Ground-state bootstrap of a loop of three Josephson junctions

Superconducting islands 1 and 2 and the ground, 0, are joined by the junctions 1–0, 1–2 (flux phase π/2) and 2–0. A junction of the default area, 1, has capacitance C and Josephson energy 15, in units of e²/2C. A further capacitance 2C joins each of 1–0 and 2–0. H = 4nᵀc⁻¹n + V, where c is the capacitance matrix in units of C, nⱼ = −i ∂/∂φⱼ counts Cooper pairs, with no cut-off, and
  V = −15 cos φ₁ − 15 cos φ₂ + 15 sin(φ₁ − φ₂).
Bound the ground energy E₀ on both sides.

Bounds, including derived ones, are rounded outwards (lower ones down, upper ones up). Gaps and growth factors come from the printed numbers, and keep two significant digits.

Here c = [4, −1; −1, 4], so the charging energy is (16n₁² + 8n₁n₂ + 16n₂²)/15. The ground state is invariant under (φ₁, φ₂) → (−φ₂, −φ₁). For an angle θ, write i[H, θ] = 2κm with [θ, m] = i, and V′ = i[m, V]. The stationarity of m sin tθ is the recursion 2κt⟨m cos tθ m⟩ = ⟨V′ sin tθ⟩ − ½κt³⟨cos tθ⟩. For instance, at t = 1:
  θ = φ₁: κ = 16/15, m = n₁ + 0.25n₂, V′ = 15 sin φ₁ + 3.75 sin φ₂ + 11.25 cos(φ₁ − φ₂)
    ⟨m cos θ m⟩ = (900 − 64⟨cos φ₁⟩ + 675⟨sin φ₂⟩ − 900⟨cos 2φ₁⟩ − 225⟨cos(φ₁ + φ₂)⟩ + 225⟨cos(φ₁ − φ₂)⟩ + 675⟨sin(2φ₁ − φ₂)⟩)/256
  θ = φ₁ − φ₂: κ = 1.6, m = 0.5n₁ − 0.5n₂, V′ = 7.5 sin φ₁ − 7.5 sin φ₂ + 15 cos(φ₁ − φ₂)
    ⟨m cos θ m⟩ = (75⟨cos φ₁⟩ + 75⟨cos φ₂⟩ − 16⟨cos(φ₁ − φ₂)⟩ − 75⟨cos(2φ₁ − φ₂)⟩ − 75⟨cos(φ₁ − 2φ₂)⟩ + 150⟨sin(2φ₁ − 2φ₂)⟩)/64

For a real periodic F, H is the local energy ε = (H exp F)/exp F plus a positive form in the operators ∂ⱼ − ∂ⱼF. Take
  F = 1.8 cos φ₁ + 1.8 cos φ₂ − 1.7 sin(φ₁ − φ₂)
  ∂₁F = −1.8 sin φ₁ − 1.7 cos(φ₁ − φ₂)
  ∂₂F = −1.8 sin φ₂ + 1.7 cos(φ₁ − φ₂)
  ε = −5.768 − 13.08 cos φ₁ + 2.448 sin φ₁ − 13.08 cos φ₂ − 2.448 sin φ₂ + 1.728 cos 2φ₁ + 0.864 cos(φ₁ + φ₂) − 0.864 cos(φ₁ − φ₂) + 12.28 sin(φ₁ − φ₂) + 1.728 cos 2φ₂ − 2.448 sin(2φ₁ − φ₂) − 2.448 sin(φ₁ − 2φ₂) − 2.312 cos(2φ₁ − 2φ₂)
A sum of squares proves ε ≥ −33.4, so E₀ ≥ −33.4. With more harmonics,
  F = 2.27 cos φ₁ − 0.69 sin φ₁ + 1.76 cos φ₂ + 0.37 sin φ₂ − 1.06 sin(φ₁ − φ₂) − 0.19 sin(φ₁ − 2φ₂)
  ε = (−213866 − 483466 cos φ₁ + 28368 sin φ₁ − 532168 cos φ₂ − 57386 sin φ₂ + 93536 cos 2φ₁ − 62652 sin 2φ₁ + 42505 cos(φ₁ + φ₂) − 3745 sin(φ₁ + φ₂) − 42320 cos(φ₁ − φ₂) + 542851 sin(φ₁ − φ₂) + 56592 cos 2φ₂ + 17422 sin 2φ₂ − 21942 cos(2φ₁ − φ₂) − 72186 sin(2φ₁ − φ₂) − 11766 cos(φ₁ − 2φ₂) − 86368 sin(φ₁ − 2φ₂) − 36330 cos(2φ₁ − 2φ₂) − 8626 sin(2φ₁ − 2φ₂) − 4921 cos(φ₁ − 3φ₂) − 23408 sin(φ₁ − 3φ₂) − 18126 cos(2φ₁ − 3φ₂) − 2888 cos(2φ₁ − 4φ₂))/37500
Now ε ≥ −32.64, so E₀ ≥ −32.64.

At level L, an operator O combines products of up to L of V's exponentials, and of up to L − 1 with one nⱼ. Every state has ⟨O†O⟩ ≥ 0, and the ground state is stationary and has ⟨O†[H, O]⟩ ≥ 0 too. The least and greatest ⟨H⟩ that they allow bound E₀, by exactly checked semidefinite duals. The gap is from the lower bound to the best trial energy, relative to the zero-point energy, E₀ − min V ≈ 6.73.

L | operators | lower, from ⟨O†O⟩ alone | lower | upper | gap | seconds
1 | 9 | −32.50 | −32.48 | none | 0.035 | 0.08
2 | 33 | −32.2459 | −32.24408 | −32.07 | 2.2×10⁻⁵ | 0.5
3 | 75 | −32.243972 | −32.24393392 | −32.24377 | 3.6×10⁻⁸ | 5

Trial states give E₀ ≤ −31.73 (a product state) and E₀ ≤ −32.24393368 (all |nⱼ| ≤ 15). With constraints left out at level 2:

restriction | lower | distance from the best trial energy grows by
only multiples of one term's angle | −32.24435 | ×2.8
⟨O†[H, O]⟩ ≥ 0 only at level 1, stationarity kept | −32.2456 | ×11
no product of two exponentials | −32.2477 | ×26
no new operator uses φ₁ or φ₂ | −32.320 | ×520
no new operator uses φ₁ − φ₂ | −32.24459 | ×4.5

The constraints bound other means too. The last two columns are uncertified.

mean of | certified at level 2, with ⟨H⟩ ≤ the trial energy | an optimum of ⟨O†O⟩ ≥ 0 at level 1 | product state
cos φ₁ | [0.79674, 0.79676] | 0.80 | 0.81
sin(φ₁ − φ₂) | [−0.77474, −0.77472] | −0.78 | −0.73
n₁² | [1.69768, 1.69790] | 1.57 | 1.64
n₁n₂ | [−0.64187, −0.64169] | −0.59 | 0 within 10⁻⁴
cos(φ₁ − φ₂) | [0.45508, 0.45510] | 0.46 | 0.45

O = −0.8 cos φ₁ − sin φ₁ + 0.8 cos φ₂ − sin φ₂ has zero mean, ⟨O[H, O]⟩ ≤ 3.649 and ⟨O²⟩ ≥ 0.643, so E₁ − E₀ ≤ 5.675 (diagonalization gives 5.612). With a flux phase of 0 on junction 1–2 instead, level 2 and a trial state put E₀ in [−37.75234, −37.75212], lower by at least 5.50. With a flux phase of π on junction 1–2 instead, level 2 and a trial state put E₀ in [−17.554, −17.516], higher by at least 14.6. The harmonic approximation min V + ½Σω, with min V ≈ −38.971 and ω ≈ 5.89, 7.90, gives −32.076, which is provably too high.